First hole band in a continuum model of twisted bilayer WS₂ at 4.5°, with a 40 meV bias

Take a moiré period of 4.0 nm and a mass of 0.4 mₑ, rounded so that a wave p = (h, j), in reciprocal vectors 60° apart, costs 313|p|² = 313(h² + hj + j²) meV. Summing over g = (1, 0), (−1, 1), (0, −1), and with illustrative couplings, one valley's holes see −30 Σ cos(g·r + 75°) + 20 in layer 1 and −30 Σ cos(g·r − 75°) − 20 in layer 2. Tunnelling out of layer 2 multiplies by −6 Σ exp(iq·r), over q = (−1/3, −1/3), (2/3, −1/3), (−1/3, 2/3). Bloch vector k has p = k + G + K in layer 1 and k + G − K in layer 2, with K = (1/3, 1/3). G is any reciprocal vector. With bands E₁(k) ≤ E₂(k) ≤ …, bound the first one's width W and the gap Δ = min E₂ − max E₁, and test whether the band is topological.

Bounds not marked as approximate are rounded outwards (lower ones down, upper ones up), scaled squared distances up and margins down. Percentages and bounds on W and Δ come from the printed numbers.

The potential is at least −83.7 and the tunnelling at most 18 in norm, so H ≥ 313|p|² − 101.7. Using that on the waves beyond a cutoff, in the Schur complement, gives a lower matrix to set against Ritz's. At Γ and ±K, combine each wave with its turns by 120°, which takes (1, 0) to (−1, 1), and by 240°, weighted by 1, ωᵐ and ω²ᵐ, with ω = exp(2πi/3). H conserves this rotation index m, and the waves with |p|² ≤ 1/3 give these small matrices:

k | m | layer: diagonal entry | size of coupling | lowest level ≤ | with more waves
Γ | 0 | 1: 313/3 + 20 − 30 cos 75° ≈ 116.57; 2: 313/3 − 20 − 30 cos 75° ≈ 76.57 | 12 | 73.3 | [72.1, 72.2]
Γ | 1 | 1: 313/3 + 20 − 30 cos 195° ≈ 153.31; 2: 313/3 − 20 − 30 cos 195° ≈ 113.31 | 6 | 112.5 | [108.4, 108.5]
Γ | 2 | 1: 313/3 + 20 − 30 cos 315° ≈ 103.12; 2: 313/3 − 20 − 30 cos 315° ≈ 63.12 | 6 | 62.3 | [60.3, 60.4]
K | 0 | 1: 313/3 + 20 − 30 cos 75° ≈ 116.57; 2: −20 | 6√3 | −20.7 | [−24.9, −24.8]
K | 1 | 1: 313/3 + 20 − 30 cos 315° ≈ 103.12 | – | 103.2 | [100.7, 100.8]
K | 2 | 1: 313/3 + 20 − 30 cos 195° ≈ 153.31 | – | 153.4 | [149.1, 149.2]
−K | 0 | 1: 20; 2: 313/3 − 20 − 30 cos 75° ≈ 76.57 | 6√3 | 18.2 | [14.1, 14.2]
−K | 1 | 2: 313/3 − 20 − 30 cos 315° ≈ 63.12 | – | 63.2 | [60.8, 60.9]
−K | 2 | 2: 313/3 − 20 − 30 cos 195° ≈ 113.31 | – | 113.4 | [109.3, 109.4]

In the whole zone |k| ≤ 1/√3, and one lower matrix serves for all levels below 102 if the omitted waves lie higher:

waves | omitted waves at least | upper − lower for E₁ and E₂ at the corners
24 | 313(√(13/3) − 1/√3)² − 101.7 ≈ 607 | up to about 0.30
42 | 313(√(19/3) − 1/√3)² − 101.7 ≈ 1075 | up to about 0.0013

The rotations and a mirror with complex conjugation leave 1/6 of the zone, a triangle with corners Γ = (0, 0), K′ = (2/3, −1/3) and K = (1/3, 1/3) (K′ is equivalent to −K). Cut it into cells, and let μ ≤ E₁ be the lower matrix's least eigenvalue. For any point c, μ − 313|k − c|² is concave in k, so its least value at the corners bounds the whole cell. With rounded entries, four triangles give E₁ ≥ −26.3:

corners | μ there | c | 313 × squared distance to c | least difference
Γ, (1/3, −1/6), (1/6, 1/6) | 60.3, 34.0, 0.3 | (1/6, 1/6) | 26.1, 26.1, 0 | 0.3
(1/6, 1/6), (1/3, −1/6), K | 0.3, 34.0, −24.9 | (0.33, 0.27) | 17.0, 59.3, 1.4 | −26.3
(1/3, −1/6), (1/2, 0), K | 34.0, −0.1, −24.9 | (0.33, 0.27) | 59.3, 17.5, 1.4 | −26.3
(1/3, −1/6), K′, (1/2, 0) | 34.0, 14.1, −0.1 | (0.54, −0.08) | 21.4, 15.1, 1.6 | −1.7

From above, freeze each cell's lowest state at its centre. Its energy is convex in k, so the corners prove E₁ ≤ 70.8:

corners | frozen state's energy there
Γ, (1/6, −1/12), (1/6, 1/6) | 70.8, 52.8, 4.6
(1/6, −1/12), (1/3, −1/6), (1/6, 1/6) | 52.4, 45.6, 5.2
(1/6, 1/6), (1/3, −1/6), K | 0.5, 50.9, −23.6
(1/3, −1/6), K′, K | 47.4, 69.8, −16.3

E₂ is bounded from below like E₁, after adding to the lower matrix a large multiple of the projector on the centre's lowest state, which has rank one. Conversely, E₁ ≤ −24.807 at K, E₁ ≥ 60.318 at Γ and E₂ ≤ 30.170 at about (0.560, −0.120), found by the bisection below, so Δ ≤ −30.148 and W ≥ 85.125. The slack is the distance to that, as a share of it. Now bisect the worst cell repeatedly, each half keeping its parent's bound if that is better. Here the corner values and distances aren't rounded.

triangles, at most | min E₁ ≥ | max E₁ ≤ | min E₂ ≥ | W ≤ | slack | time
4 | −26.1 | 70.8 | 18.9 | 96.9 | 14% | 0.1 s
16 | −24.808 | 60.341 | 29.565 | 85.149 | 0.028% | 0.5 s
64 | −24.808 | 60.341 | 30.158 | 85.149 | 0.028% | 1.2 s

So 85.125 ≤ W ≤ 85.149 and −30.183 ≤ Δ ≤ −30.148 meV. The bands overlap in energy, so these bounds don't show that band 1 is separate, or decide its Chern number.

As the tunnelling varies from its 6 meV, these are the lowest state's m and the least margin by which it lies below the next:

tunnelling | Γ | K | −K
2 | 2, by 14 | 0, by 125 | 0, by 45
5 | 2, by 12 | 0, by 125 | 0, by 46
12 | 2, by 5.6 | 0, by 126 | 0, by 50
30 | 0, by 16 | 0, by 135 | 0, by 71

So bands 1 and 2 touch at Γ between 12 and 30.